Bounds on the magnetization curve of the spin-1 Heisenberg antiferromagnet on the kagome lattice with bonds across the hexagons, J = (1, 1/4)

Spins 1 sit on the infinite kagome lattice with bonds across the hexagons. Its 2D cell has three sites (A1 to A3), and A2(0,1) is A2 shifted by (0,1) cells. Each cell's nine bonds form two symmetry classes:
class 1, J₁ = 1: A1–A2, A1–A2(0,1), A1–A3, A1–A3(−1,1), A2–A3, A2–A3(−1,0) (making a connected net)
class 2, J₂ = 1/4: A1–A1(1,0), A2–A2(1,−1), A3–A3(0,1) (diameters of the hexagons, making chains)
H = Σ J Sᵢ·Sⱼ − h Σ Sᶻᵢ counts each bond once, with ħ = 1. Bound the ground-state energy per site e at every h ≥ 0, and the field h* at which all spins become polarized.

Decimal bounds and ranges are rounded outwards (lower ends down, upper ends up). Gaps come from the rounded bounds.

Let c₁, c₂ be the mean of ⟨S·S⟩ over each class, and m that of ⟨Sᶻ⟩. Then e = 2c₁ + (1/4)c₂ − hm. A piece with total spin T has Tᶻ ≤ T, so any rising line under its levels, plotted against T, is an operator inequality in Tᶻ. Averaged over the piece's symmetry copies, it holds for these means in any state. S₁, S₂, … are a piece's spins as listed, and a sum of spins shares its letter with its quantum number.

The bond A1–A2 has levels −2, −1, 1 at T = 0, 1, 2, so c₁ ≥ max[−2, 2m − 2, 4m − 3].
The bond A1–A1(1,0) likewise gives c₂ ≥ max[−2, 2m − 2, 4m − 3].
(a) On the triangle {A1, A2, A3}, T = S₁+S₂+S₃ gives S₁·S₂ + S₁·S₃ + S₂·S₃ = (1/2)T(T+1) − 3. Its lowest level for each T is −3, −2, 0, 3 at T = 0, 1, 2, 3, and Tᶻ averages to 3m. So
  3c₁ ≥ max[−3, 3m − 3, 6m − 4, 9m − 6].
(b) On the bow tie {A1, A2, A3, A2(0,1), A3(−1,1)}, K = S₂+S₃, L = S₄+S₅, M = K+L and T = S₁+M give 2S₁·M + S₄·S₅ + S₂·S₃ = T(T+1) − M(M+1) + (1/2)L(L+1) + (1/2)K(K+1) − 6. Its lowest level for each T is −7, −8, −8, −8, 0, 10 at T = 0, 1, 2, 3, 4, 5, and Tᶻ averages to 5m. So
  10c₁ ≥ max[−8, 40m − 32, 50m − 40].

Minimizing e under these, with c₁ ≤ 1, c₂ ≤ 1 and |m| ≤ 1, gives a broken line:
h | optimal c₁, c₂ | optimal m | e ≥
0 to 1/2 | −4/5, −2 | 0 | −21/10
1/2 to 5/2 | −4/5, −8/5 | 1/5 | −2 − (1/5)h
5/2 to 9/2 | −2/3, −4/3 | 1/3 | −5/3 − (1/3)h
9/2 to 5 | −1/3, −1 | 1/2 | −11/12 − (1/2)h
5 to 7 | 0, −1/3 | 2/3 | −1/12 − (2/3)h
above 7 | 1, 1 | 1 | 9/4 − h
As e is concave in h, and its slope is at least −1, only the corners need proof, each by a positive combination of the inequalities. For example:
  h = 0: e = (1/4)c₂ + 2c₁ ≥ −1/2 − 8/5 = −21/10
  h = 9/2: e = (1/4)(c₂ − 2m) + 2(c₁ − 2m) ≥ −1/2 − 8/3 = −19/6
  h = 7: e = (1/4)(c₂ − 4m) + 2(c₁ − 3m) ≥ −3/4 − 4 = −19/4

Trial states give upper bounds. In the cone state the spins have azimuth 0° at A1, 120° at A2, 240° at A3, advancing by 240° and 120° per cell along the axes, and one polar angle θ. So e ≤ −(9/8) sin²θ + (9/4) cos²θ − h cos θ, which is least at cos θ = (4/27)h, up to 1.
State 1 has all spins up: c₁ = 1, c₂ = 1 and m = 1, so e ≤ 9/4 − h.

The pieces are added one at a time below. Gaps are relative to 1.125, the size of the trial energy at h = 0. The last column is what the inequalities allow once e is at most the trial energy, before that is rounded.
h | e ≥ from bonds | with (a) | with (b) | e ≤ | gap | m over its saturated value
0 | −4.500 | −2.500 | −2.100 | −1.125 (cone) | 87% | ≤ 0.46
1 | −4.500 | −2.500 | −2.200 | −1.199 (cone) | 89% | ≤ 0.56
2 | −4.500 | −2.500 | −2.400 | −1.421 (cone) | 87% | ≤ 0.67
3 | −4.500 | −2.667 | −2.667 | −1.791 (cone) | 78% | ≤ 0.74
4 | −4.500 | −3.000 | −3.000 | −2.310 (cone) | 61% | 0.06 to 0.82
5 | −4.750 | −3.417 | −3.417 | −2.976 (cone) | 39% | 0.19 to 0.89
6 | −5.250 | −4.084 | −4.084 | −3.791 (cone) | 26% | 0.41 to 0.96

Above h = 7 the lower bound equals the polarized state's energy, so h* ≤ 7. The cone is lower than that state up to h = 27/4. Small tilts εu, with u = 1, −1, 0 on A1, A2, A3 and reversed with each step along the first axis, do better. As Σ(uᵢ − uⱼ)² is 12 and 8 by class, they change a cell's energy by ε²/2 times hΣSᵢuᵢ² − ΣJSᵢSⱼ(uᵢ − uⱼ)² = 2h − 14, which is negative for h < 7. So h* = 7 exactly.